Raising a lower bound a few operators at a time: 10 electrons in 8 orbitals of the molecule CN1N=C1C=O

The molecule C₃H₄N₂O (SMILES CN1N=C1C=O, with its heavy atoms numbered from the left). Bond lengths in Å: N2–N3 1.52; N3–C4 1.25; N2–C4 1.41. We keep 10 electrons in 8 localized RHF/6-31G* orbitals, and freeze the other 34. Filled in the mean field: 1 = σ(N2–C4), 2 = σ(N2–N3), 3 = sp(N3), 4 = sp(N2), 5 = π(N3–C4). Empty: 6 = π*(N3–C4), 7 = σ*(N2–N3), 8 = σ*(N2–C4).

Let a_p and b_p remove an up and a down electron from orbital p, and E_pq = a_p†a_q + b_p†b_q. Then H = Σ h_pq E_pq + ½ Σ (pq|rs) (E_pq E_rs − δ_qr E_ps) is defined by these rounded integrals, with h_pq = h_qp and (pq|rs) = (qp|rs) = (rs|pq). Any others are set to zero. That can drop small repulsion integrals. With that and the rounding, this H is only a model of the active space. Energies are in millihartree.
h11 = −4812, h22 = −5036, h33 = −4408, h44 = −4403, h55 = −4201, h66 = −3820, h77 = −4447, h88 = −3908, h12 = −380, h13 = 116, h14 = −170, h15 = 6, h16 = −6, h17 = −115, h18 = −317, h23 = −167, h24 = −159, h25 = 15, h26 = 1, h27 = −5, h28 = −131, h34 = 15, h35 = 5, h36 = 6, h37 = 195, h38 = −36, h45 = 113, h46 = 21, h47 = −165, h48 = −114, h56 = −339, h57 = −5, h67 = 3, h68 = 13, h78 = −81
(11|11) = 718, (11|22) = 476, (11|33) = 291, (11|44) = 507, (11|55) = 393, (11|66) = 430, (11|77) = 476, (11|88) = 662, (22|22) = 655, (22|33) = 473, (22|44) = 484, (22|55) = 445, (22|66) = 425, (22|77) = 627, (22|88) = 480, (33|33) = 767, (33|44) = 266, (33|55) = 491, (33|66) = 469, (33|77) = 513, (33|88) = 301, (44|44) = 771, (44|55) = 298, (44|66) = 301, (44|77) = 506, (44|88) = 517, (55|55) = 524, (55|66) = 513, (55|77) = 451, (55|88) = 406, (66|66) = 545, (66|77) = 434, (66|88) = 449, (77|77) = 650, (77|88) = 486, (88|88) = 665
(12|12) = 28, (14|14) = 33, (15|15) = 12, (16|16) = 16, (17|17) = 20, (18|18) = 166, (23|23) = 34, (24|24) = 32, (25|25) = 17, (26|26) = 11, (27|27) = 184, (28|28) = 19, (35|35) = 48, (36|36) = 52, (37|37) = 53, (47|47) = 43, (48|48) = 39, (56|56) = 152, (57|57) = 14, (58|58) = 12, (67|67) = 13, (68|68) = 22, (78|78) = 22
(11|12) = 26, (11|13) = −23, (11|14) = 31, (11|17) = 36, (11|18) = 34, (11|24) = −8, (11|27) = 97, (11|37) = −31, (11|45) = −16, (11|48) = 46, (11|56) = −72, (11|78) = 24, (22|12) = 35, (22|13) = −13, (22|17) = 14, (22|18) = 70, (22|23) = 35, (22|24) = 31, (22|28) = 40, (22|37) = −53, (22|46) = −8, (22|47) = 43, (22|56) = 75, (22|78) = 20, (33|12) = 24, (33|13) = 8, (33|23) = 13, (33|27) = −161, (33|28) = 25, (33|37) = 20, (33|45) = 8, (33|46) = 13, (33|47) = 32, (33|56) = 171, (33|78) = −15, (44|12) = −17, (44|13) = −10, (44|14) = 29, (44|18) = 143, (44|24) = 19, (44|25) = −8, (44|27) = 154, (44|37) = −39, (44|46) = −37, (44|48) = −9, (44|78) = 20, (55|12) = 38, (55|17) = 13, (55|18) = −49, (55|27) = −90, (55|28) = 10, (55|46) = 13, (55|47) = 24, (55|48) = 20, (55|56) = 46, (66|12) = 35, (66|17) = 16, (66|18) = −77, (66|27) = −75, (66|46) = 15, (66|47) = 19, (66|48) = 25, (77|12) = 26, (77|13) = −9, (77|17) = 11, (77|18) = 86, (77|23) = 21, (77|24) = 19, (77|28) = 36, (77|37) = −37, (77|46) = −8, (77|47) = 32, (77|56) = 93, (77|78) = 18, (88|12) = 27, (88|13) = −20, (88|14) = 18, (88|17) = 31, (88|18) = 23, (88|27) = 96, (88|37) = −28, (88|45) = −13, (88|48) = 34, (88|56) = −79, (88|78) = 25
(12|17) = 19, (12|18) = −18, (12|27) = −15, (12|28) = 13, (12|47) = 10, (12|78) = 14, (14|15) = −8, (14|18) = 19, (14|24) = −10, (14|47) = −9, (14|48) = 28, (14|68) = −8, (15|16) = −13, (15|58) = −10, (15|68) = 15, (16|58) = 13, (16|68) = −18, (17|28) = 12, (17|78) = 16, (18|27) = 73, (18|28) = 11, (18|37) = −16, (18|46) = −16, (18|48) = −8, (18|56) = 48, (18|78) = 20, (23|27) = −18, (23|37) = −38, (23|56) = 14, (24|27) = 14, (24|47) = 33, (25|26) = 11, (25|35) = 10, (25|36) = 11, (25|57) = −13, (25|67) = −12, (26|35) = 9, (26|36) = 9, (26|57) = −11, (26|67) = −10, (27|37) = −10, (27|46) = −16, (27|47) = −8, (27|56) = −71, (27|78) = 29, (28|47) = 9, (28|56) = 17, (28|78) = 14, (35|36) = 48, (35|57) = −9, (35|67) = −8, (36|57) = −10, (36|67) = −9, (45|56) = 9, (47|56) = 13, (48|56) = −12, (57|67) = 13, (58|68) = −15

E₀ is the lowest energy of this finite-basis H for 10 electrons with total spin 0. ⟨H⟩ is linear in the moments γ_pq = ⟨E_pq⟩ and Γ(pq|rs) = ⟨E_pq E_rs⟩ − δ_qr γ_ps, the spin-free one- and two-electron reduced density matrices (RDMs). As H is real, we can take the state to be real, with γ_pq = γ_qp and Γ(pq|rs) = Γ(rs|pq) = Γ(qp|sr). Minimizing ⟨H⟩ over all values of the moments that meet a chosen set of necessary conditions is a semidefinite program, and gives a lower bound (the variational 2-RDM method, or bootstrap).

Our operators are the excitations E_pq, the triplet excitations M_pq = √6 b_p†a_q, the singlet pairs S_pq = b_q a_p + b_p a_q, the triplet pairs T_pq = √6 a_q a_p, the hole pairs S† and T†, and c_p = √2 a_p and c†. The square roots only clear fractions. Averaging a state over all directions of its spin leaves γ and Γ unchanged, so we always do so, for trial states too. Then γ and Γ determine the averages of our operators' products. Normal ordering gives
⟨E_pq†E_rs⟩ = δ_pr γ_qs + Γ(qp|rs)
⟨M_pq†M_rs⟩ = 3δ_pr γ_qs − Γ(qp|rs) − 2Γ(qs|rp)
⟨S_pq†S_rs⟩ = Γ(pr|qs) + Γ(ps|qr)
⟨T_pq†T_rs⟩ = Γ(pr|qs) − Γ(ps|qr)
For holes, add 2δ_pq w_rs + 2δ_rs w_pq − δ_ps w_rq − δ_rq w_ps to each Γ(pq|rs), where w = δ − γ.

The N-representability conditions that we impose are:
- Sum rules, two for the number of electrons and one for the total spin: Σ γ_pp = 10, Σ_r Γ(pq|rr) = 9γ_pq and Σ_r Γ(pr|rq) = −3γ_pq.
- Box bounds: 0 ≤ γ_pp ≤ 2, 0 ≤ Γ(pp|qq) ≤ 4, and any other γ is within ±1 and Γ within ±2.
- ⟨A†A⟩ ≥ 0 for each single operator A above.
- The square O†O has ⟨O†O⟩ ≥ 0 for every real combination O of the operators in a chosen basis, so that their moment matrix ⟨A†B⟩ is positive semidefinite. It has a block for each type of operator, and the constant 1 counts as type E. Complete blocks give the P (S, T), Q (S†, T†) and G (E, M) conditions.

This H is small enough to diagonalize, so we do that first. To make a trial state, we take the main kets of the exact lowest state, and optimize and round their amplitudes. This trial state, which we don't normalize, gives an upper bound. In its kets, pq creates the singlet pair a_p†b_q† + a_q†b_p†, and pp creates a_p†b_p†.
ψ = 200|11 22 33 44 55⟩ − 35|11 22 33 44 66⟩ − 25|11 33 44 55 77⟩ − 16|22 33 44 55 88⟩ + 7|11 22 38 44 55⟩ − 6|11 22 33 44 56⟩ − 6|11 22 44 55 66⟩ − 6|11 22 44 55 77⟩ + 6|11 27 33 44 56⟩ − 5|11 22 33 47 55⟩ − 5|11 22 33 55 77⟩ + 5|11 33 44 66 77⟩ − 5|18 27 33 44 55⟩ − 4|11 22 33 46 55⟩ − 4|11 22 33 55 88⟩ + 3|11 22 33 45 66⟩ + 3|11 22 33 48 55⟩ − 3|11 23 44 55 77⟩ − 3|11 25 33 44 67⟩ − 3|12 33 44 55 77⟩ + 3|15 22 33 44 68⟩ + 3|17 22 33 44 55⟩ − 3|18 22 33 44 56⟩ + 3|22 33 44 66 88⟩ + 3|33 44 55 77 88⟩ − 2|11 22 33 47 56⟩ + 2|11 22 33 48 56⟩ − 2|11 22 36 44 55⟩ + 2|11 22 36 44 57⟩ − 2|11 24 33 55 77⟩ + 2|11 27 33 46 55⟩ + 2|12 33 44 55 78⟩ − 2|14 22 33 55 88⟩ + 2|16 22 33 44 55⟩ − 2|18 22 33 44 55⟩ + 2|18 22 37 44 55⟩ − 2|22 33 44 55 66⟩ − 2|22 33 44 55 77⟩ + |11 23 44 55 78⟩ − |11 28 33 44 56⟩ − |11 28 33 47 55⟩ + |11 33 44 56 77⟩ − |17 22 33 44 56⟩ + |18 22 33 46 55⟩
Its energy is U ≈ −26297.020, and its correlation energy, counted from its first ket, is 100. The orbitals hold 1.98, 1.96, 1.99, 1.99, 1.93, 0.07, 0.05 and 0.02 electrons, each rounded separately. By the gap we mean U minus the lower bound, and by a gain or loss a rise or fall of the lower bound. We also solve with complete blocks beforehand, and use that bound and E₀ to judge our progress and decide when to stop.

We start from the 192 operators that come nearest to annihilating ψ, and add 4 by a quick search that, after each solve, takes the candidate with the highest estimated gain per operator. That gives this basis:
Block E: all but the constant, E11, E22, E33, E44, E55, E61, E62, E63, E64, E71, E72, E73, E74, E75, E82, E83, E84 and E85
Block M: all but M61, M62, M63, M64, M65, M71, M72, M73, M74, M75, M81, M82, M83, M84 and M85
Block S: all but S11, S12, S13, S14, S15, S22, S23, S24, S25, S33, S34, S35, S44, S45 and S55
Block S†: all but S58†, S67†, S68†, S78† and S88†
Block T: all but T12, T13, T14, T15, T23, T24, T25, T34, T35 and T45
Block T†: all but T57†, T58†, T67†, T68† and T78†
Block c: c6, c7, c8
Block c†: all but c6†, c7† and c8†
The bound is then −26911.

At each step we look for single operators or small groups that would rule out the current minimizer, and shortlist them, mainly by cheap estimates that use ψ. We try each candidate by solving again, and keep the one that raises the bound most per operator. Those that we show or work through are picked afterwards: the winner, and a sample that favours large gains and violations. Choices are made before rounding, and ties or very near ties are broken arbitrarily. Gains, losses and computed bounds follow from the rounded gaps, so a very small gain or loss shows as zero. Moments, matrix entries, weights and other diagnostics are each rounded from unrounded values, so they can disagree in the last digits, or show as zero when small. Numbers are computed in floating point unless they are called proved. Proved bounds are rounded outwards, and the windows between them come from the printed numbers, as do percentages. By the minimizer we mean the optimal moments, taken near their analytic centre if they aren't unique.

The dual solution is a certificate: it writes ⟨H⟩ as the bound plus nonnegative terms, such as weighted squares. A term's slack is its value in ψ, so the slacks add up to the gap and show where the bound, or ψ, falls short. In a tight certificate, an operator's square can therefore have a large weight only if the operator nearly annihilates ψ. A certificate's split into squares isn't unique, so squares that we quote in different places can come from different splits.

Step 1. The gap is 614. We try 28 candidates, and show 12.
(a) The minimizer has Γ(26|57) = 2 (−0.03 in ψ; coefficient −22 in ⟨H⟩, counting every term with this moment) and Γ(36|57) = 2 (0.04 in ψ; coefficient −20 in ⟨H⟩). For A = M27, B = M37 and C = M65,
⟨A†A⟩ = 3γ77 − 2Γ(22|77) − Γ(27|72) = 0.81
⟨A†B⟩ = −2Γ(23|77) − Γ(27|73) = −0.17, ⟨B†B⟩ = 3γ77 − 2Γ(33|77) − Γ(37|73) = 0.28
⟨A†C⟩ = −2Γ(26|57) − Γ(27|56) = −4.40, ⟨B†C⟩ = −2Γ(36|57) − Γ(37|56) = −4.06, ⟨C†C⟩ = 3γ55 − 2Γ(55|66) − Γ(56|65) = 4.33
So O = A + B + C has ⟨O†O⟩ = −12, against 5.5 in ψ.
Adding M65 would constrain Γ(16|58), Γ(26|57) and Γ(36|57), whose box-bound terms have slack 52 + 45 + 39 = 136. It gains 125.
(b) The minimizer has Γ(28|28) = −2 (0.00 in ψ; coefficient 19 in ⟨H⟩), Γ(22|22) = 1.67 and Γ(88|88) = 0.13. For O = S88 + 0.7 S22,
⟨O†O⟩ = 2Γ(88|88) + 0.98Γ(22|22) + 2.8Γ(28|28) = 0.26 + 1.64 − 5.60 = −3.70, against 1.9 in ψ.
Adding S22 would constrain Γ(28|28), whose box-bound term has slack 38. It gains 38.
(c) The minimizer has Γ(48|48) = −2 (−0.04 in ψ; coefficient 39 in ⟨H⟩), Γ(58|58) = −2 (0.00 in ψ; coefficient 12 in ⟨H⟩), γ44 = 1.76, γ55 = 1.73, γ88 = 0.21, Γ(44|44) = 1.54, Γ(45|45) = −0.02 and Γ(55|55) = 1.58. For O = S44† + S88† + 0.9 S55†,
⟨O†O⟩ = [4 − 4γ44 + 2Γ(44|44)] + [4 − 4γ88 + 2Γ(88|88)] + 0.81[4 − 4γ55 + 2Γ(55|55)] + 4Γ(48|48) + 3.6Γ(45|45) + 3.6Γ(58|58) = 0.04 + 3.42 + 0.19 − 8.00 − 0.07 − 7.20 = −11.62, against 3.9 in ψ.
Adding S88† would constrain Γ(48|48), Γ(28|28) and Γ(58|58), whose box-bound terms have slack 77 + 38 + 24 = 139. It gains 150.
Gains from other candidates: E62 → 42; E71 → 46; E82 → 116; M72 → 105; M82 → 85; S15 → 44; S22, S44 and S55 → 126; S44 → 62; S67† → 93.
We keep S88†, which puts a singlet pair into σ*(N2–C4). The new certificate has S88† in the square of S11† + 0.66 S44† + 0.32 S22† + 0.29 S88† + …, with weight 52, and its cross terms with S88† supply all of the coefficient 39 of Γ(48|48) in ⟨H⟩.

Step 2. The gap is 464. We try 26 candidates, and show 9.
Terms with most slack, taking at most one from each block: 32(2 − Γ(27|46)) has 63; the square of E27 + 0.37 E81 + 0.35 E18 + 0.32 E88 + … with weight 226 has 58; 26(2 + Γ(16|58)) has 52.
(a) The minimizer has Γ(27|46) = 2 (0.04 in ψ; coefficient −32 in ⟨H⟩), γ22 = 1.73, γ66 = 0.47, Γ(27|72) = −0.07 and Γ(46|64) = −0.16. For O = E46 − 0.7 E72,
⟨O†O⟩ = [γ66 + Γ(46|64)] + 0.49[γ22 + Γ(27|72)] − 1.4Γ(27|46) = 0.31 + 0.81 − 2.80 = −1.68, against 0.91 in ψ.
Adding E72 would constrain Γ(27|46), whose box-bound term has slack 63. It gains 110.
(b) The minimizer has Γ(26|57) = 2 (−0.03 in ψ; coefficient −22 in ⟨H⟩) and Γ(16|58) = −2 (0.00 in ψ; coefficient 26 in ⟨H⟩). For A = M18, B = M27 and C = M65,
⟨A†A⟩ = 3γ88 − 2Γ(11|88) − Γ(18|81) = 0.43
⟨A†B⟩ = −2Γ(12|78) − Γ(18|72) = 0.10, ⟨B†B⟩ = 3γ77 − 2Γ(22|77) − Γ(27|72) = 0.79
⟨A†C⟩ = −2Γ(16|58) − Γ(18|56) = 4.26, ⟨B†C⟩ = −2Γ(26|57) − Γ(27|56) = −4.39, ⟨C†C⟩ = 3γ55 − 2Γ(55|66) − Γ(56|65) = 4.50
So O = A − B − C has ⟨O†O⟩ = −12, against 5.5 in ψ.
Adding M65 would constrain Γ(16|58), Γ(26|57) and Γ(36|57), whose box-bound terms have slack 52 + 45 + 39 = 136. It gains 127.
(c) The minimizer has Γ(16|58) = −2 (0.00 in ψ; coefficient 26 in ⟨H⟩). For A = S15† and B = S68†,
⟨A†A⟩ = 2 − γ11 − γ55 + Γ(11|55) + Γ(15|51) = 0.08
⟨A†B⟩ = Γ(16|58) + Γ(18|56) = −2.26, ⟨B†B⟩ = 2 − γ66 − γ88 + Γ(66|88) + Γ(68|86) = 1.56
So O = A + 0.7B has ⟨O†O⟩ = −2.3, against 0.82 in ψ.
Adding S68† would constrain Γ(16|58), whose box-bound term has slack 52. It gains 58.
Gains from other candidates: E64 → 67; E75 → 78; M62 → 60; M72 → 105; M81 → 85; S35 → 29.
We keep M65, which moves an electron from π(N3–C4) to π*(N3–C4) and flips its spin.

In tables, O combines the new operators, and perhaps some already in the basis, so that its square has a negative average at the minimizer.

Step 3. The gap is 337. We try 25 candidates, and show 11.
Terms with most slack: 32(2 − Γ(27|46)) has 63; the square of E27 + 0.38 E81 + 0.38 E18 + 0.32 E88 + … with weight 215 has 56; 24(2 + Γ(17|28)) has 49.
The off-diagonal moments that lower the minimizer's energy most, relative to ψ, are Γ(27|44) = −0.26 (−0.01 in ψ; coefficient 308 in ⟨H⟩), Γ(27|27) = −0.60 (−0.24 in ψ; coefficient 184 in ⟨H⟩) and Γ(27|46) = 2 (0.04 in ψ; coefficient −32 in ⟨H⟩).
The minimizer has Γ(27|46) = 2 (0.04 in ψ; coefficient −32 in ⟨H⟩). For A = S24† and B = S67†,
⟨A†A⟩ = 2 − γ22 − γ44 + Γ(22|44) + Γ(24|42) = 0.08
⟨A†B⟩ = Γ(26|47) + Γ(27|46) = 2, ⟨B†B⟩ = 2 − γ66 − γ77 + Γ(66|77) + Γ(67|76) = 1.54
So O = A − 0.7B has ⟨O†O⟩ = −2.0, against 0.90 in ψ.
Adding S67† would constrain Γ(27|46), whose box-bound term has slack 63. It gains 10.
Other candidates:
add | O | ⟨O†O⟩ | in ψ | gain
E11 | E38 − 0.1 E11 | −0.048 | 0.018 | 6
E64 | E27 − 0.7 E64 | −1.7 | 0.94 | 65
E72 | E46 − 0.7 E72 | −1.7 | 0.91 | 111
E74 | E28 + 0.7 E74 | −2.0 | 0.93 | 35
E82 | E17 + 0.7 E82 | −1.9 | 1.0 | 79
M72 | M18 + 0.9 M48 − 0.9 M72 | −10 | 4.6 | 65
M74 | M26 + 0.6 M74 | −2.7 | 2.1 | 13
M81 | M27 − 0.6 M81 | −2.6 | 2.2 | 42
M84 | M27 − 0.6 M84 | −2.1 | 2.2 | 11
S12 | S78 + 0.7 S12 | −2.5 | 0.84 | 48
We keep E72, which moves an electron from σ(N2–N3) to σ*(N2–N3). The new certificate has E72 in the square of E27 + 0.54 E18 + 0.4 E72 + 0.33 E88 + …, with weight 152, and its cross terms with E72 supply 122 of the coefficient 184 of Γ(27|27) in ⟨H⟩.

Step 4. The gap is 225.9. We try 27 candidates, and show 8.
Slack in each block or other part of the certificate, leaving out any that rounds to zero: box bounds 84, E 67, M 30, S† 35, T 1, T† 9.
Off the diagonal, the energy is lowered most by Γ(27|55) = 0.45 (0.00 in ψ; coefficient −180 in ⟨H⟩), Γ(33|56) = −0.27 (−0.09 in ψ; coefficient 342 in ⟨H⟩) and Γ(27|33) = 0.18 (−0.01 in ψ; coefficient −322 in ⟨H⟩).
The minimizer has Γ(17|28) = −2 (0.03 in ψ; coefficient 24 in ⟨H⟩) and Γ(28|47) = −2 (−0.02 in ψ; coefficient 18 in ⟨H⟩). For A = M18, B = M48 and C = M72,
⟨A†A⟩ = 3γ88 − 2Γ(11|88) − Γ(18|81) = 0.50
⟨A†B⟩ = −2Γ(14|88) − Γ(18|84) = −0.03, ⟨B†B⟩ = 3γ88 − 2Γ(44|88) − Γ(48|84) = 0.46
⟨A†C⟩ = −2Γ(17|28) − Γ(18|27) = 4.23, ⟨B†C⟩ = −Γ(27|48) − 2Γ(28|47) = 4.05, ⟨C†C⟩ = 3γ22 − 2Γ(22|77) − Γ(27|72) = 5.02
So O = A + B − C has ⟨O†O⟩ = −11, against 5.7 in ψ.
Adding M72 gains 74.1.
Other candidates:
add | O | ⟨O†O⟩ | in ψ | gain
E74 | E28 + 0.7 E74 | −2.0 | 0.93 | 34.7
E82 | E17 + 0.7 E82 | −1.9 | 1.0 | 77.3
M71 | M28 − 0.4 M71 | −1.0 | 0.78 | 35.2
M81 | M27 − 0.6 M81 | −2.7 | 2.2 | 45.5
S12 | S78 + 0.7 S12 | −2.1 | 0.84 | 41.7
S12, S24 | S78 + 0.6 S12 + 0.5 S24 | −3.5 | 1.1 | 72.0
S78† | S12† + 0.7 S78† | −2.2 | 0.83 | 86.8
We keep S78†, which puts a singlet pair into σ*(N2–N3) and σ*(N2–C4).

If a square averages to −v at the minimizer, forcing it up to zero should raise the bound by about kv²/2, where k is its stiffness. A new operator often gains more than that, since it allows other squares too. One extra solve gives the stiffness of every square: 1/k = gᵀ(∇²Φ)⁻¹g, where g is the gradient of that average with respect to the independent moments, and Φ = −μ Σ log det is the interior-point solver's barrier, summed over the blocks and scalar inequalities, at the central path's point with μ = gap/200. These estimates can be a poor guide, so we leave them out at steps where box bounds account for much of the gap.

Step 5. The gap is 139.1. We try 30 candidates, and show 9.
Slack by part: E 63, M 27, S 1, S† 37, T 1, T† 10.
Terms with most slack: the square of E18 + 0.78 E27 + 0.41 E81 − 0.41 E66 + … with weight 109 has 32; the square of M18 − 0.78 M27 − 0.74 M37 + 0.66 M31 + … with weight 14 has 15; the square of S11† + 0.75 S44† + 0.61 S22† + 0.6 S38† + … with weight 30 has 13.
(a) The minimizer has Γ(38|44) = 0.55 (0.13 in ψ; coefficient 0 in ⟨H⟩), Γ(38|83) = −0.16 (−0.02 in ψ; coefficient 0 in ⟨H⟩), γ44 = 1.77, γ88 = 0.17 and Γ(44|44) = 1.56. For O = E38 − 0.2 E44,
⟨O†O⟩ = [γ88 + Γ(38|83)] + 0.04[γ44 + Γ(44|44)] − 0.4Γ(38|44) = 0.010 + 0.133 − 0.220 = −0.077, against 0.11 in ψ.
Adding E44 would give the enlarged matrix the lowest eigenvalue −0.25, whose eigenvector's square has stiffness 130, which suggests a gain of 4.1. It gains 12.7.
(b) The minimizer has Γ(27|55) = 0.37 (0.00 in ψ; coefficient −180 in ⟨H⟩). For A = E27, B = E11, C = E55 and D = E72,
⟨A†A⟩ = γ77 + Γ(27|72) = 0.15
⟨A†B⟩ = Γ(11|27) = −0.04, ⟨B†B⟩ = γ11 + Γ(11|11) = 3.58
⟨A†C⟩ = Γ(27|55) = 0.37, ⟨B†C⟩ = Γ(11|55) = 3.36, ⟨C†C⟩ = γ55 + Γ(55|55) = 3.45
⟨A†D⟩ = Γ(27|27) = −0.30, ⟨B†D⟩ = Γ(11|27) = −0.04, ⟨C†D⟩ = Γ(27|55) = 0.37, ⟨D†D⟩ = γ22 + Γ(27|72) = 1.72
So O = A + 0.7B − 0.7C + 0.3D has ⟨O†O⟩ = −0.47, against 0.15 in ψ.
Adding E11 and E55 would give eigenvalue −0.45 and stiffness 150, so we expect 15. They gain 63.5, and separately they gain 9.3 and 13.6.
(c) The minimizer has Γ(27|55) = 0.37 (0.00 in ψ; coefficient −180 in ⟨H⟩) and γ77 = 0.28 (0.05 in ψ). For A = T25† and B = T57†,
⟨A†A⟩ = 6 − 3γ22 − 3γ55 + Γ(22|55) − Γ(25|52) = 0.08
⟨A†B⟩ = 3γ27 + Γ(25|57) − Γ(27|55) = −0.47, ⟨B†B⟩ = 6 − 3γ55 − 3γ77 + Γ(55|77) − Γ(57|75) = 0.15
So O = A + 0.9B has ⟨O†O⟩ = −0.64, against 0.16 in ψ.
Adding T57† would give eigenvalue −0.47 and stiffness 56, so we expect 6.2. It gains 14.8.
Gains from other candidates: E44 and E55 → 60.7; E64 → 10.1; M62 → 0.8; M85 → 4.2; S15 → 1.5; S58† → 3.0.
We keep E11 and E55. The sum E11 + E88 counts the electrons in σ(N2–C4) and σ*(N2–C4) together, and that number fluctuates much less than its parts: its variance is 0.0068 in ψ, against 0.034 for E11 alone. The new certificate has E11 in the square of E18 + 0.93 E27 + 0.54 E11 + 0.5 E88 + 0.34 E72 + …, with weight 127, and its cross terms with E11 supply 175 of the coefficient 194 of Γ(11|27) in ⟨H⟩.

Step 6. The gap is 75.6. We try 29 candidates, and show 9.
Slack by part: E 38, M 13, S 1, S† 18, T† 6.
Off the diagonal, the energy is lowered most by Γ(56|65) = −0.12 (0.00 in ψ; coefficient 152 in ⟨H⟩), Γ(27|44) = −0.06 (−0.01 in ψ; coefficient 308 in ⟨H⟩) and Γ(27|33) = 0.05 (−0.01 in ψ; coefficient −322 in ⟨H⟩).
add | lowest eigenvector of the enlarged matrix | eigenvalue −v | eigenvector's square in ψ | k | kv²/2 | gain
1 | 0.4 E88 − 0.4 E77 − 0.2 E18 − 0.6 + … | −0.025 | 0.018 | 4700 | 1.5 | 7.6
E22 | 0.5 E77 + 0.5 E22 − 0.3 E88 + 0.3 E56 + … | −0.092 | 0.011 | 600 | 2.5 | 9.3
E33 | 0.5 E33 − 0.4 E11 − 0.4 E88 − 0.3 E27 + … | −0.090 | 0.025 | 510 | 2.1 | 9.4
E33, E44, E64 | 0.6 E27 + 0.4 E44 − 0.4 E33 + 0.3 E18 + … | −0.17 | 0.048 | 71 | 1.0 | 27.0
E73 | 0.7 E18 + 0.4 E78 − 0.4 E28 − 0.2 E73 + … | −0.090 | 0.073 | 110 | 0.4 | 5.8
M72 | 0.6 M56 − 0.6 M27 + 0.3 M46 + 0.2 M72 + … | −0.25 | 0.14 | 3.1 | 0.1 | 2.9
M75 | 0.7 M26 − 0.4 M46 − 0.3 M57 + 0.1 M75 + … | −0.078 | 0.075 | 80 | 0.2 | 0.8
S67† | 0.7 S25† + 0.5 S24† − 0.3 S67† − 0.2 S45† + … | −0.20 | 0.12 | 1.8 | <0.1 | 5.4
T58† | 0.6 T48† − 0.5 T58† − 0.5 T16† − 0.2 T15† + … | −0.065 | 0.043 | 320 | 0.7 | 2.0
We keep E33, which counts the electrons in sp(N3). To see why E11 and E33 go together, note that E11|11 22 33 44 55⟩ = E33|11 22 33 44 55⟩. So this ket of ψ is annihilated by E11 − E33. Its square averages to 0.044 in ψ, against 3.9 for E11 alone. The new certificate has E33 in the square of E56 − 0.91 E88 − 0.79 E11 + 0.58 E33 + 0.3 E65 + …, with weight 93, and its cross terms with E33 supply 140 of the coefficient 342 of Γ(33|56) in ⟨H⟩.

Step 7. The gap is 66.2. We try 29 candidates, and show 9.
Terms with most slack: the square of E18 + E27 + 0.56 E11 − 0.43 E46 + … with weight 129 has 12; the square of S33† + 0.87 S44† + 0.76 S22† + 0.67 S11† + … with weight 43 has 7.
(a) The minimizer has Γ(27|44) = −0.09 (−0.01 in ψ; coefficient 308 in ⟨H⟩) and Γ(44|44) = 1.83 (1.99 in ψ). For A = E27, B = E33, C = E44 and D = E72,
⟨A†A⟩ = γ77 + Γ(27|72) = 0.101
⟨A†B⟩ = Γ(27|33) = −0.010, ⟨B†B⟩ = γ33 + Γ(33|33) = 3.905
⟨A†C⟩ = Γ(27|44) = −0.086, ⟨B†C⟩ = Γ(33|44) = 3.775, ⟨C†C⟩ = γ44 + Γ(44|44) = 3.736
⟨A†D⟩ = Γ(27|27) = −0.331, ⟨B†D⟩ = Γ(27|33) = −0.01, ⟨C†D⟩ = Γ(27|44) = −0.09, ⟨D†D⟩ = γ22 + Γ(27|72) = 1.90
So O = A − 0.7B + 0.7C + 0.2D has ⟨O†O⟩ = −0.040, against 0.041 in ψ.
Adding E44 would give eigenvalue −0.10 and stiffness 490, so we expect 2.5. It gains 13.4.
(b) The minimizer has Γ(27|46) = 0.343 (0.04 in ψ; coefficient −32 in ⟨H⟩), Γ(46|58) = −0.139 (−0.02 in ψ; coefficient 0 in ⟨H⟩), Γ(58|85) = −0.058 (−0.02 in ψ; coefficient 12 in ⟨H⟩), γ44 = 1.91, γ77 = 0.113, γ88 = 0.069, Γ(27|72) = −0.012, Γ(27|85) = 0.005 and Γ(46|64) = −0.05. For O = E58 − 0.6 E27 + 0.2 E64,
⟨O†O⟩ = [γ88 + Γ(58|85)] + 0.36[γ77 + Γ(27|72)] + 0.04[γ44 + Γ(46|64)] − 1.2Γ(27|85) + 0.4Γ(46|58) − 0.24Γ(27|46) = 0.011 + 0.036 + 0.074 − 0.006 − 0.056 − 0.082 = −0.023, against 0.080 in ψ.
Adding E64 would give eigenvalue −0.077 and stiffness 160, so we expect 0.5. It gains 6.7.
Gains from other candidates: the constant → 13.0; E83 → 1.8; M72 → 3.3; M75 → 1.1; S22, S33 and S55 → 2.7; S67† → 5.4; T78† → 3.1.
We keep E44, which counts the electrons in sp(N2). Note that E55|11 22 33 44 55⟩ = E44|11 22 33 44 55⟩. So this ket of ψ is annihilated by E55 − E44. Its square averages to 0.13 in ψ, against 3.8 for E55 alone. The new certificate has E44 in the square of E27 + 0.7 E18 + 0.48 E44 − 0.39 E55 + 0.28 E72 + …, with weight 185, and its cross terms with E44 supply 226 of the coefficient 308 of Γ(27|44) in ⟨H⟩.

Step 8. The gap is 52.8. We try 29 candidates.
Slack by part: E 27, M 10, S 1, S† 13, T† 2.
Off the diagonal, the energy is lowered most by Γ(27|27) = −0.32 (−0.24 in ψ; coefficient 184 in ⟨H⟩), Γ(18|18) = −0.23 (−0.16 in ψ; coefficient 166 in ⟨H⟩), Γ(27|56) = 0.21 (0.14 in ψ; coefficient −142 in ⟨H⟩) and γ12 = 0.014 (0.004 in ψ; coefficient −760 in ⟨H⟩).
As a check, we then solve for each operator not yet in block E, with these gains: the constant → 6.6; E22 → 6.6; E61 → 0.5; E62 → 1.4; E63 → 0.7; E64 → 4.2; E71 → 1.4; E73 → 3.2; E74 → 2.9; E75 → 1.3; E82 → 1.9; E83 → 1.4; E84 → 1.8; E85 → 1.5.
And for each not yet in block M: M61 → 0.2; M62 → 1.1; M63 → 0.4; M64 → 0.2; M71 → 0.2; M72 → 2.9; M73 → 1.0; M74 → 0.2; M75 → 0.7; M81 → 2.3; M82 → 0.1; M83 → 1.1; M84 → 0.1; M85 → 0.5.
And for each not yet in block S: S11 → 1.0; S12 → 0.0; S13 → 0.1; S14 → 0.0; S15 → 0.1; S22 → 1.1; S23 → 0.1; S24 → 0.0; S25 → 0.1; S33 → 0.3; S34 → 0.0; S35 → 0.0; S44 → 0.1; S45 → 0.0; S55 → 1.0.
The best of these is also the best of our candidates. We keep the constant.

Step 9. The gap is 46.2. We try 29 candidates, and show 7.
Terms with most slack: the square of E27 + 0.7 E18 + 0.4 E44 − 0.4 E33 + … with weight 179 has 8; the square of S33† + 0.94 S44† + 0.66 S22† + 0.66 S11† + … with weight 46 has 5; the square of M18 − 0.78 M27 − 0.71 M37 + 0.61 M56 + … with weight 25 has 4.4.
(a) The minimizer has Γ(58|58) = −0.09 (0.00 in ψ; coefficient 12 in ⟨H⟩), Γ(68|68) = −0.009 (0.001 in ψ; coefficient 22 in ⟨H⟩), Γ(66|66) = 0.051 (0.061 in ψ), Γ(55|55) = 1.92, Γ(56|56) = −0.32 and Γ(88|88) = 0.015. For O = S66 + 0.8 S88 + 0.2 S55,
⟨O†O⟩ = 2Γ(66|66) + 1.28Γ(88|88) + 0.08Γ(55|55) + 3.2Γ(68|68) + 0.8Γ(56|56) + 0.64Γ(58|58) = 0.102 + 0.019 + 0.154 − 0.029 − 0.256 − 0.058 = −0.068, against 0.032 in ψ.
Adding S55 would give eigenvalue −0.061 and stiffness 150, so we expect 0.3. It gains 0.7.
(b) The minimizer has Γ(26|57) = 0.17 (−0.03 in ψ; coefficient −22 in ⟨H⟩) and Γ(22|77) = 0.08 (0.02 in ψ). For A = M27, B = M56, C = M65 and D = M72,
⟨A†A⟩ = 3γ77 − 2Γ(22|77) − Γ(27|72) = 0.11
⟨A†B⟩ = −2Γ(25|67) − Γ(27|65) = −0.08, ⟨B†B⟩ = 3γ66 − 2Γ(55|66) − Γ(56|65) = 0.18
⟨A†C⟩ = −2Γ(26|57) − Γ(27|56) = −0.53, ⟨B†C⟩ = −3Γ(56|56) = 0.95, ⟨C†C⟩ = 3γ55 − 2Γ(55|66) − Γ(56|65) = 5.62
⟨A†D⟩ = −3Γ(27|27) = 0.84, ⟨B†D⟩ = −2Γ(26|57) − Γ(27|56) = −0.53, ⟨C†D⟩ = −2Γ(25|67) − Γ(27|65) = −0.08, ⟨D†D⟩ = 3γ22 − 2Γ(22|77) − Γ(27|72) = 5.68
So O = A − 0.8B + 0.2C − 0.2D has ⟨O†O⟩ = −0.21, against 0.043 in ψ.
Adding M72 would give eigenvalue −0.16 and stiffness 5.1, so we expect 0.1. It gains 3.0.
Gains from other candidates: E64 → 5.0; M73 → 0.9; S33 → 0.2; S67† → 2.8; T78† → 1.1.
We keep E64, which moves an electron from sp(N2) to π*(N3–C4).

Step 10. The gap is 41.2. We try 29 candidates, and show 7.
add | eigenvector | −v | in ψ | k | kv²/2 | gain
E73 | 0.6 E18 − 0.4 E37 + 0.4 E78 − 0.2 E73 + … | −0.045 | 0.033 | 630 | 0.6 | 4.1
E74 | 0.6 E28 + 0.5 E56 + 0.4 E47 + 0.1 E74 + … | −0.031 | 0.031 | 930 | 0.4 | 3.2
M72 | 0.7 M27 − 0.6 M56 + 0.2 M48 − 0.2 M72 + … | −0.17 | 0.057 | 52 | 0.8 | 3.6
S11 | 0.9 S88 + 0.2 S66 + 0.2 S77 + 0.1 S11 + … | −0.037 | 0.019 | 480 | 0.3 | 1.1
S11, S55 | 0.7 S88 + 0.6 S66 + 0.3 S77 + 0.1 S55 + … | −0.092 | 0.023 | 150 | 0.6 | 1.8
S33 | 0.6 S77 − 0.5 S38 + 0.4 S66 + 0.1 S33 + … | −0.022 | 0.071 | 200 | <0.1 | 0.2
T78† | 0.6 T24† + 0.5 T37† − 0.5 T13† − 0.1 T78† + … | −0.043 | 0.034 | 170 | 0.2 | 1.2
We keep E73, which moves an electron from sp(N3) to σ*(N2–N3).

Step 11. The gap is 37.1. We try 31 candidates, and show 10.
Off the diagonal, the energy is lowered most by Γ(18|18) = −0.22 (−0.16 in ψ; coefficient 166 in ⟨H⟩), γ28 = 0.032 (0.001 in ψ; coefficient −262 in ⟨H⟩) and Γ(27|27) = −0.28 (−0.24 in ψ; coefficient 184 in ⟨H⟩).
add | eigenvector | −v | in ψ | k | kv²/2 | gain
E61 | 0.9 E58 + 0.3 E57 + 0.2 E16 + 0.09 E61 + … | −0.016 | 0.017 | 940 | 0.1 | 0.7
E62, E75, E85 | 0.6 E26 − 0.5 E58 − 0.5 E57 − 0.3 E16 + … | −0.056 | 0.061 | 240 | 0.4 | 3.8
E74 | 0.6 E28 + 0.5 E56 + 0.4 E47 + 0.1 E74 + … | −0.031 | 0.031 | 770 | 0.4 | 3.3
E75 | 0.8 E26 + 0.3 E36 − 0.3 E57 − 0.1 E75 + … | −0.030 | 0.035 | 780 | 0.4 | 1.3
E83 | 0.6 E88 + 0.4 E11 − 0.3 E33 − 0.06 E83 + … | −0.0065 | 0.0070 | 2600 | 0.1 | 0.9
M72 | 0.7 M27 − 0.6 M56 + 0.2 M48 − 0.2 M72 + … | −0.17 | 0.057 | 48 | 0.7 | 3.8
S11 | 0.9 S88 + 0.3 S66 + 0.2 S77 + 0.1 S11 + … | −0.037 | 0.020 | 450 | 0.3 | 0.9
S67† | 0.9 S25† − 0.3 S45† − 0.2 S67† + 0.2 S44† + … | −0.091 | 0.046 | 10 | <0.1 | 3.0
T12, T13, T34 | 0.9 T18 − 0.4 T48 + 0.1 T28 + 0.07 T17 + … | −0.010 | 0.014 | 1100 | 0.1 | 0.2
T68† | 0.7 T25† + 0.6 T36† − 0.3 T15† − 0.08 T68† + … | −0.029 | 0.027 | 140 | 0.1 | 0.5
We keep M72, which moves an electron from σ(N2–N3) to σ*(N2–N3) and flips its spin. Note that M27|11 33 44 55 77⟩ = −M72|11 22 33 44 55⟩. These kets have amplitudes −25 and 200 in ψ, so they cancel in M27 − 0.12 M72. Its square averages to 0.0065 in ψ, against 0.10 for M27 alone.

Step 12. The gap is 33.3. We try 31 candidates, and show 6.
Terms with most slack: the square of E27 + 0.68 E88 + 0.67 E11 − 1.82 + … with weight 200 has 4.3; the square of S44† + 0.88 S33† + 0.87 S11† + 0.56 S22† + … with weight 39 has 4.2.
add | eigenvector | −v | in ψ | k | kv²/2 | gain
E74 | 0.5 E56 + 0.5 E28 + 0.5 E47 + 0.1 E74 + … | −0.025 | 0.025 | 1200 | 0.4 | 3.0
E82 | 0.6 E56 + 0.5 E47 + 0.3 E32 + 0.1 E82 + … | −0.024 | 0.027 | 1700 | 0.5 | 2.3
M73 | 0.6 M37 − 0.5 M56 + 0.4 M78 − 0.08 M73 + … | −0.032 | 0.030 | 95 | <0.1 | 0.6
M81 | 0.7 M18 + 0.6 M56 + 0.2 M27 − 0.1 M81 + … | −0.092 | 0.039 | 24 | 0.1 | 3.3
S11, S33, S55 | 0.7 S66 + 0.6 S88 + 0.4 S77 + 0.2 S55 + … | −0.11 | 0.027 | 120 | 0.7 | 1.8
S55 | 0.7 S66 + 0.6 S88 + 0.4 S77 + 0.2 S55 + … | −0.070 | 0.033 | 140 | 0.3 | 0.6
We keep M81, which moves an electron from σ(N2–C4) to σ*(N2–C4) and flips its spin. Note that M18|22 33 44 55 88⟩ = −M81|11 22 33 44 55⟩. These kets have amplitudes −16 and 200 in ψ, so they cancel in M18 − 0.08 M81. Its square averages to 0.0032 in ψ, against 0.040 for M18 alone.

Step 13. The gap is 30.0. We try 32 candidates, and show 10.
add | eigenvector | −v | in ψ | k | kv²/2 | gain
E63 | 0.7 E57 − 0.5 E36 + 0.4 E68 − 0.1 E63 + … | −0.021 | 0.017 | 780 | 0.2 | 1.0
E74 | 0.5 E56 + 0.5 E28 + 0.4 E47 + 0.1 E74 + … | −0.025 | 0.025 | 980 | 0.3 | 3.0
E74, E82 | 0.6 E56 + 0.5 E47 + 0.4 E28 + 0.2 E32 + … | −0.043 | 0.036 | 83 | 0.1 | 5.1
M62, M75 | 0.7 M57 − 0.4 M26 − 0.3 M36 + 0.3 M47 + … | −0.042 | 0.041 | 110 | 0.1 | 0.4
M85 | 0.6 M58 − 0.4 M35 + 0.3 M16 − 0.1 M85 + … | −0.032 | 0.045 | 260 | 0.1 | 0.5
S11, S33, S55 | 0.7 S66 + 0.6 S88 + 0.4 S77 + 0.2 S55 + … | −0.12 | 0.030 | 130 | 0.9 | 1.6
S22, S33, S55 | 0.6 S66 + 0.6 S77 + 0.4 S88 + 0.2 S55 + … | −0.12 | 0.029 | 110 | 0.8 | 1.5
S55 | 0.7 S66 + 0.6 S88 + 0.4 S77 + 0.2 S55 + … | −0.073 | 0.037 | 150 | 0.4 | 0.7
S67† | 0.6 S25† + 0.4 S35† + 0.3 S44† − 0.2 S67† + … | −0.048 | 0.025 | 8.6 | <0.1 | 1.9
T68† | 0.6 T25† + 0.6 T36† − 0.3 T18† − 0.09 T68† + … | −0.025 | 0.024 | 160 | 0.1 | 0.5
We keep E74, which moves an electron from sp(N2) to σ*(N2–N3).

Step 14. The gap is 26.96. We try 31 candidates, and show 8.
Off the diagonal, the energy is lowered most by γ28 = 0.04 (0.00 in ψ; coefficient −262 in ⟨H⟩), Γ(27|56) = 0.19 (0.14 in ψ; coefficient −142 in ⟨H⟩) and γ12 = 0.011 (0.004 in ψ; coefficient −760 in ⟨H⟩).
add | eigenvector | −v | in ψ | k | kv²/2 | gain
E82 | 0.7 E56 + 0.4 E32 + 0.3 E47 + 0.1 E82 + … | −0.019 | 0.019 | 640 | 0.12 | 2.04
E85 | 0.6 E26 − 0.5 E58 − 0.4 E35 − 0.1 E85 + … | −0.026 | 0.025 | 980 | 0.33 | 1.37
M83 | 0.8 M33 − 0.3 M88 − 0.3 M11 + 0.07 M83 + … | −0.019 | 0.016 | 30 | 0.01 | 0.80
S11, S22, S55 | 0.6 S88 + 0.6 S66 + 0.5 S77 + 0.2 S55 + … | −0.13 | 0.027 | 100 | 0.85 | 2.06
S22, S33, S55 | 0.6 S66 + 0.6 S77 + 0.5 S88 + 0.2 S55 + … | −0.11 | 0.029 | 110 | 0.67 | 1.53
S55 | 0.7 S66 + 0.6 S88 + 0.4 S77 + 0.2 S55 + … | −0.071 | 0.037 | 150 | 0.38 | 0.73
S67† | 0.7 S25† + 0.5 S35† + 0.3 S34† − 0.1 S67† + … | −0.036 | 0.017 | 160 | 0.10 | 1.69
T78† | 0.6 T37† + 0.5 T27† + 0.3 T24† − 0.06 T78† + … | −0.014 | 0.010 | 1500 | 0.15 | 0.40
We keep E82, which moves an electron from σ(N2–N3) to σ*(N2–C4).

Step 15. The gap is 24.92. We try 29 candidates, and show 9.
Slack by part: E 13.6, M 3.9, S 0.1, S† 6.2, T† 1.1.
Terms with most slack: the square of S33† + 0.76 S44† + 0.57 S11† + 0.52 S55† + … with weight 49 has 3.3; the square of E27 + 0.74 E88 + 0.73 E11 − 1.97 + … with weight 201 has 3.3.
add | eigenvector | −v | in ψ | k | kv²/2 | gain
E63, E75 | 0.6 E57 − 0.6 E36 + 0.3 E68 + 0.1 E67 + … | −0.032 | 0.024 | 380 | 0.19 | 1.68
E84 | 0.6 E56 − 0.5 E48 − 0.3 E34 − 0.09 E84 + … | −0.012 | 0.012 | 570 | 0.04 | 1.22
E85 | 0.6 E58 − 0.4 E26 + 0.4 E35 + 0.1 E85 + … | −0.018 | 0.018 | 1600 | 0.26 | 1.07
M85 | 0.6 M58 − 0.5 M35 − 0.3 M46 − 0.09 M85 + … | −0.027 | 0.040 | 380 | 0.14 | 0.35
S11, S22, S55 | 0.6 S88 + 0.6 S66 + 0.5 S77 + 0.2 S55 + … | −0.13 | 0.027 | 130 | 1.1 | 1.93
S11, S33, S55 | 0.7 S66 + 0.6 S88 + 0.4 S77 + 0.2 S55 + … | −0.12 | 0.031 | 130 | 0.94 | 1.50
S55 | 0.7 S66 + 0.6 S88 + 0.4 S77 + 0.2 S55 + … | −0.075 | 0.038 | 150 | 0.42 | 0.67
S67† | 0.7 S25† + 0.5 S35† + 0.3 S34† − 0.1 S67† + … | −0.032 | 0.014 | 97 | 0.05 | 1.32
T13 | T18 − 0.3 T48 − 0.06 T13 + 0.05 T27 + … | −0.0094 | 0.011 | 1400 | 0.06 | 0.25
We keep S67†, which puts a singlet pair into π*(N3–C4) and σ*(N2–N3). The new certificate has S67† in the square of S35† + 0.69 S25† + 0.27 S37† − 0.11 S67† + …, with weight 63, and its cross terms with S67† supply −13 of the coefficient −20 of Γ(36|57) in ⟨H⟩.

Steps 16 to 22, showing only what we keep:
step | gap | add | O | ⟨O†O⟩ | in ψ | gain
16 | 23.60 | E84 | E48 − 0.3 E56 − 0.1 E65 + 0.06 E84 − 0.03 E81 − 0.02 E33 | −0.0026 | 0.0057 | 1.14
17 | 22.46 | E83 | E88 + 0.86 E11 − 0.55 E66 − 0.5 E55 − 0.35 E33 − 0.08 E83 | −0.0015 | 0.010 | 0.87
18 | 21.59 | M83 | M33 + 0.2 M23 + 0.05 M83 | −0.0079 | 0.0056 | 0.89
19 | 20.70 | E71 | E38 + 0.7 E17 − 0.4 E58 − 0.06 E44 + 0.05 E71 | −0.0017 | 0.0046 | 0.72
20 | 19.98 | S55 | S66 + 0.9 S88 + 0.2 S55 | −0.089 | 0.037 | 0.60
21 | 19.38 | E63 | E68 − 0.9 E36 + 0.8 E57 + 0.5 E51 − 0.13 E63 | −0.0065 | 0.032 | 0.54
22 | 18.84 | S11, S22 | S88 + 0.9 S77 + 0.2 S22 + 0.1 S11 | −0.047 | 0.046 | 1.01

With 24 operators added, the bound is −26314.85 and the gap is 17.83. We stop here to keep the program small.

To judge what completing one block would gain, we can add up kv²/2 over the negative eigenvectors that it would have at the last minimizer:
block | lowest eigenvalue | Σ kv²/2 | gain
E | −0.015 | 0.28 | 0.99
M | −0.025 | 0.31 | 1.19
S | −0.037 | 0.52 | 1.05
S† | −0.013 | 0.12 | 0.32
T | 0.0030 | 0 | 0.00
T† | −0.012 | 0.13 | 0.40
Completing every block, which gives all of P, Q and G, would leave a gap of 14.77. Adding the T1 and T2 conditions as well, ⟨O†O + OO†⟩ ≥ 0 for every cubic O, would leave 4.21.

The sum-of-squares certificate for the conditions that we chose, rounded to rational numbers and verified in exact arithmetic, proves E₀ ≥ −26314.85. These are some of its main squares:
weight | operator | slack
453 | E18 − 0.26 E66 − 0.21 E55 + 0.38 + … | 1.1
343 | E27 − 0.35 E33 − 0.24 E55 + 0.57 + … | 2.0
261 | E11 + 0.98 E88 + 0.42 E66 − 3.8 + … | 1.4
155 | E56 + 0.17 E41 + 0.17 E65 − 0.29 + … | 1.0
110 | M11 + 0.95 M88 + 0.69 M44 + 0.63 M22 + … | 0.5
67 | E55 + 0.99 E66 + 0.71 E33 − 3.88 + … | 0.4
The sum E55 + E66 counts the electrons in π(N3–C4) and π*(N3–C4) together, and that number fluctuates much less than its parts: its variance is 0.0057 in ψ, against 0.13 for E66 alone.

With the trial state, we have proved −26314.85 ≤ E₀ ≤ −26297.01, a window of 17.84, or 18% of ψ's correlation energy. Our earlier diagonalization gave E₀ ≈ −26300.59, so the lower bound is off by 14.26 and the upper by 3.58.